Partition function of an Ising antiferromagnet on a bipyramid over a 9-gon

Spins σ = ±1 on sites a to k have H = −ΣJσσ′ over 27 bonds.
J = −1: ab, ac, ad, ae, af, ag, ah, ai, aj, bc, bj, bk, cd, ck, de, dk, ef, ek, fg, fk, gh, gk, hi, hk, ij, ik, jk
Bound ln Z at kT = 2.

Bounds are rounded outwards (lower ones down, upper ones up), and the gaps between them come from the printed numbers.

As a trial state, keep only the tree ad, af, ah, aj, bc, bk, dk, ek, gk, ik. Correlations multiply along it, with t = tanh(1/2) = 0.4621, so the other bonds' J⟨σσ⟩ are: ab via dk, t³; ac via dkb, −t⁴; ae via dk, t³; ag via dk, t³; ai via dk, t³; bj via kda, −t⁴; cd via bk, t³; ck via b, −t²; de via k, −t²; ef via kda, −t⁴; fg via adk, −t⁴; fk via ad, t³; gh via kda, −t⁴; hi via adk, −t⁴; hk via ad, t³; ij via kda, −t⁴; jk via ad, t³. Gibbs–Bogoliubov adds (−2t² + 8t³ − 7t⁴)/T to 11 ln 2 + 10 ln cosh(1/2), so ln Z ≥ 8.847. Retuning the tree's correlations gives 9.044, with ad moving most, to −0.84.

If a random tree contains each bond with probability ρ, then H is the mean of tree models with couplings J/ρ, and convexity bounds ln Z from above. With the three trees
ab, ad, af, ag, aj, bc, de, ek, hi, ik
ac, ae, ah, ai, bj, bk, cd, ef, fg, hk
ab, ae, ck, dk, ef, fk, gh, gk, ij, jk
equally likely, ln Z ≤ 11 ln 2 + 2 ln cosh(3/4) + 8 ln cosh(3/2) ≤ 14.985. Over all 632,025 spanning trees, ρ is the effective resistance: about 0.34 on ab, ac, ad, ae, af, ag, ah, ai, aj, bk, ck, dk, ek, fk, gk, hk, ik, jk; 112/265 on bc, bj, cd, de, ef, fg, gh, hi, ij. The unrounded values give 14.865.

Any n sites can hold Σρ ≤ n − 1, and within that limit the best ρ evens out |J|/ρ. The densest part is the whole graph, with Σ|J| = 27 for ten tree bonds. So ln Z ≤ 11 ln 2 + 10 ln cosh(27/20) ≤ 14.844, whatever the signs.

Splitting Z by the relative signs of some spins merges them into one, which feels the sum of their fields. Each line bounds one branch's ln Z with its own best ρ, after any constant ΣJσσ′/T among the merged spins.
b = c: field −2a − d − j − 2k; −1/2 + 10 ln 2 + 9 ln cosh(13/9) ≤ 13.681
b = −c: field d − j; 1/2 + 10 ln 2 + 8 ln cosh(5/4) + ln cosh(1) ≤ 12.952
b = c = a: field −2d − e − f − g − h − i − 2j − 2k; −3/2 + 9 ln 2 + 8 ln cosh(3/2) ≤ 11.582
b = c = −a: field e + f + g + h + i − 2k; 1/2 + 9 ln 2 + 6 ln cosh(4/3) + 2 ln cosh(1) ≤ 11.851
b = −c = a: field −e − f − g − h − i − 2j; 1/2 + 9 ln 2 + 7 ln cosh(9/7) + ln cosh(1) ≤ 11.836
b = −c = −a: field 2d + e + f + g + h + i; 1/2 + 9 ln 2 + 7 ln cosh(9/7) + ln cosh(1) ≤ 11.836
b = c = a = g: field −2d − e − 2f − 2h − i − 2j − 3k; −2 + 8 ln 2 + 7 ln cosh(23/14) ≤ 10.451
b = c = a = −g: field −2d − e − i − 2j − k; −1 + 8 ln 2 + 5 ln cosh(13/10) + 2 ln cosh(1) ≤ 8.806
b = c = −a = g: field e + i − 3k; 1 + 8 ln 2 + ln cosh(3/2) + 6 ln cosh(1) ≤ 10.004
b = c = −a = −g: field e + 2f + 2h + i − k; 8 ln 2 + 5 ln cosh(13/10) + 2 ln cosh(1) ≤ 9.806
b = −c = a = g: field −e − 2f − 2h − i − 2j − k; 8 ln 2 + 6 ln cosh(17/12) + ln cosh(1) ≤ 10.663
b = −c = a = −g: field −e − i − 2j + k; 1 + 8 ln 2 + 3 ln cosh(7/6) + 4 ln cosh(1) ≤ 9.979
b = −c = −a = g: field 2d + e + i − k; 1 + 8 ln 2 + 3 ln cosh(7/6) + 4 ln cosh(1) ≤ 9.979
b = −c = −a = −g: field 2d + e + 2f + 2h + i + k; 8 ln 2 + 6 ln cosh(17/12) + ln cosh(1) ≤ 10.663
The table sums Z over these branches and those of further splits, giving each its own retuned tree for the lower bound. The spins are picked greedily for the upper bound, in an untimed search. Gaps are relative to ln Z − 11 ln 2, which by enumeration is 2.277.
spins merged | ln Z ≥ | ln Z ≤ | gap | time
bc | 9.172 | 14.075 | 215% | 0.1 s
bca | 9.431 | 13.169 | 164% | 0.2 s
bcag | 9.613 | 12.256 | 116% | 0.4 s
bcagf | 9.678 | 11.438 | 77% | 0.6 s
bcagfh | 9.746 | 10.976 | 54% | 0.9 s
bcagfhk | 9.788 | 10.613 | 36% | 1 s
bcagfhkd | 9.845 | 10.256 | 18% | 2 s

Of 18 rings of 3 bonds, all are frustrated; of 54 rings of 4 bonds, none is frustrated. Enumeration gives the levels −9 (×152), −7 (×36), −5 (×234), −3 (×336), … and ln Z = 9.902. Bethe's choice ρ = 1 gives 10.868, which the bounds already show to be too high. At other temperatures, without branching, ln Z is bounded as follows.
T | tree ≥ | exact | reweighted ≤
8 | 7.70 | 7.81 | 8.19
4 | 7.93 | 8.30 | 9.75
1 | 12.78 | 14.09 | 27.74
1/2 | 21.50 | 23.03 | 54.70